The lowest energy per electron in the attractive Hubbard model on the dimerized chain

Spin-½ electrons move on an infinite one-dimensional lattice with sites A and B in each cell. Each cell's bonds, with the far end's cell offset in brackets, are of two types:
  α (strong): A–B, with t = 1
  β (weak): B–A(1), with t = 0.8
Each site has two bonds.

  H = −Σ_bonds t T_ij + Σ_sites U d_i,

with T_ij = Σ_σ (c†_iσ c_jσ + h.c.), n_i = n_i↑ + n_i↓ and d_i = n_i↑ n_i↓. Here U = −4. What is the least x = x_c for which H + xN ≥ 0 at every electron number N? Then −x_c is the infimum of the energy per electron.

Bounds are rounded outwards (lower ones down, upper ones up), and Lanczos's values of Δ up. Percentages come from the printed bounds.

A lower bound on x_c. A pair of energy Δ shows that x_c ≥ −Δ/2. At wave number k the one-electron levels solve ε² − 1.64 − 1.6 cos k = 0. Apply c†_A↑ c†_A↓ + c†_B↑ c†_B↓, summed over the cells R with phase exp(ikR) at k = 0, to the empty lattice. Lanczos's recursion from this state has the diagonal elements −4, 0, 0, 0, 0 and squared couplings 6.56, 128/41, 3524/1025, 2624/881. Two vectors give Δ = −2 − √(4 + 6.56) ≤ −5.2496, and further ones −5.3699, −5.3870 and −5.3892.
A larger basis has every configuration, up to translation, that H reaches in a few steps from a pair within one site. With 50 of them, the lowest Δ is about −5.390 at k = 0, −5.370 at π/6, −5.311 at π/3, −5.217 at π/2, −5.094 at 2π/3, −4.957 at 5π/6 and −4.871 at π. At k = 0 the proved bounds are:
steps | configurations | x_c is at least
1 | 6 | 2.6248
2 | 10 | 2.6853
3 | 14 | 2.6935
4 | 18 | 2.6946
6 | 26 | 2.6948
Going on to 50 configurations adds nothing at this precision.
One electron at k = 0 has energy at most −1.8000, so x_c ≥ 1.8, which is no better.

An upper bound. Spread the terms of one cell of H + xN over equivalent places in a cluster operator h, or in several (I, II, …). The whole is then a positive sum of symmetric copies of these, so if the empty state is lowest in each, it is an exact ground state. The table has the least x for which this was proved, with each type of term's total shared equally and with the shares optimized. In equal sharing, each of several clusters counts once for every symmetric copy that it has per cell. All sites are equivalent. Sites are named by position, so B1 is site B of cell 1.
row | sites | bonds | equal weights | optimized | excess over 2.6948 | seconds
(a) | A0 B0; B0 A1 | 1α; 1β | 3.237 | 3.060 | 14% | <0.1
(b) | A0 B0 A1 | 1α 1β | 3.030 | 2.837 | 5.3% | <0.1
(c) | A0 B0 A1 B1 | 2α 1β | 3.131 | 2.753 | 2.2% | <0.1
(d) | A0 B0 A1 B1 A2 | 2α 2β | 2.923 | 2.718 | 0.86% | 0.2
(e) | A0 B0 A1 B1 A2 B2 | 3α 2β | 2.914 | 2.705 | 0.38% | 0.4
(f) | A0 B0 A1 B1 A2 B2 A3 | 3α 3β | 2.864 | 2.700 | 0.19% | 1

Row (a), with sites numbered from 1 as listed, has bonds α 12 in I and β 12 in II. At x = 3.06, take
  h on I = −T_12 − 4.444(d_1 + d_2)/2 + 3.4(n_1 + n_2)/2.
  h on II = −0.8 T_12 − 3.556(d_1 + d_2)/2 + 2.72(n_1 + n_2)/2.
With 1, 2, … electrons the lowest levels are all positive: about 0.70, 0.001, 1.88, 2.36 on I; 0.56, 0.0006, 1.50, 1.88 on II. So x_c ≤ 3.06.

Row (b) has bonds α 12, β 23. At x = 2.84, take
  h = −T_12 − 0.8 T_23 − 1.531 d_1 − 6.073 d_2 − 0.396 d_3 + 1.233 n_1 + 3.875 n_2 + 0.572 n_3.
The levels are all positive: about 0.31, 0.005, 0.58, 0.72, 2.79, 3.36. So x_c ≤ 2.84. The table's 2.837 has a separate certificate, not shown, with less rounded coefficients.

Row (c) has bonds α 12 34, β 23. At x = 2.76, take
  h = −(T_12 + T_34)/2 − 0.8 T_23 − 0.504(d_1 + d_4)/2 − 7.496(d_2 + d_3)/2 + 0.701(n_1 + n_4)/2 + 4.819(n_2 + n_3)/2.
The levels are all positive: about 0.18, 0.008, 0.21, 0.23, 0.87, 1.15, 2.67, 3.04. So x_c ≤ 2.76. The table's 2.753 has a separate certificate.

Row (d) has bonds α 12 34, β 23 45. At x = 2.72, take
  h = −0.303 T_12 − 0.697 T_34 − 0.595 T_23 − 0.205 T_45 − 0.141 d_1 − 2.307 d_2 − 3.529 d_3 − 2.105 d_4 + 0.082 d_5 + 0.2 n_1 + 1.502 n_2 + 2.277 n_3 + 1.424 n_4 + 0.037 n_5.
The levels are all positive: about 0.001, 0.002, 0.02, 0.08, 0.24, 0.37, 0.98, 1.17, 2.64, 2.88. So x_c ≤ 2.72. The table's 2.718 has a separate certificate.

Row (f) is best, and equal weights reach only 2.864. Result: 2.6948 ≤ x_c ≤ 2.7. So no larger complex can lie more than 0.0052 per electron below the best of the trial states. The upper bound comes from row (f), by a separate certificate that is not shown.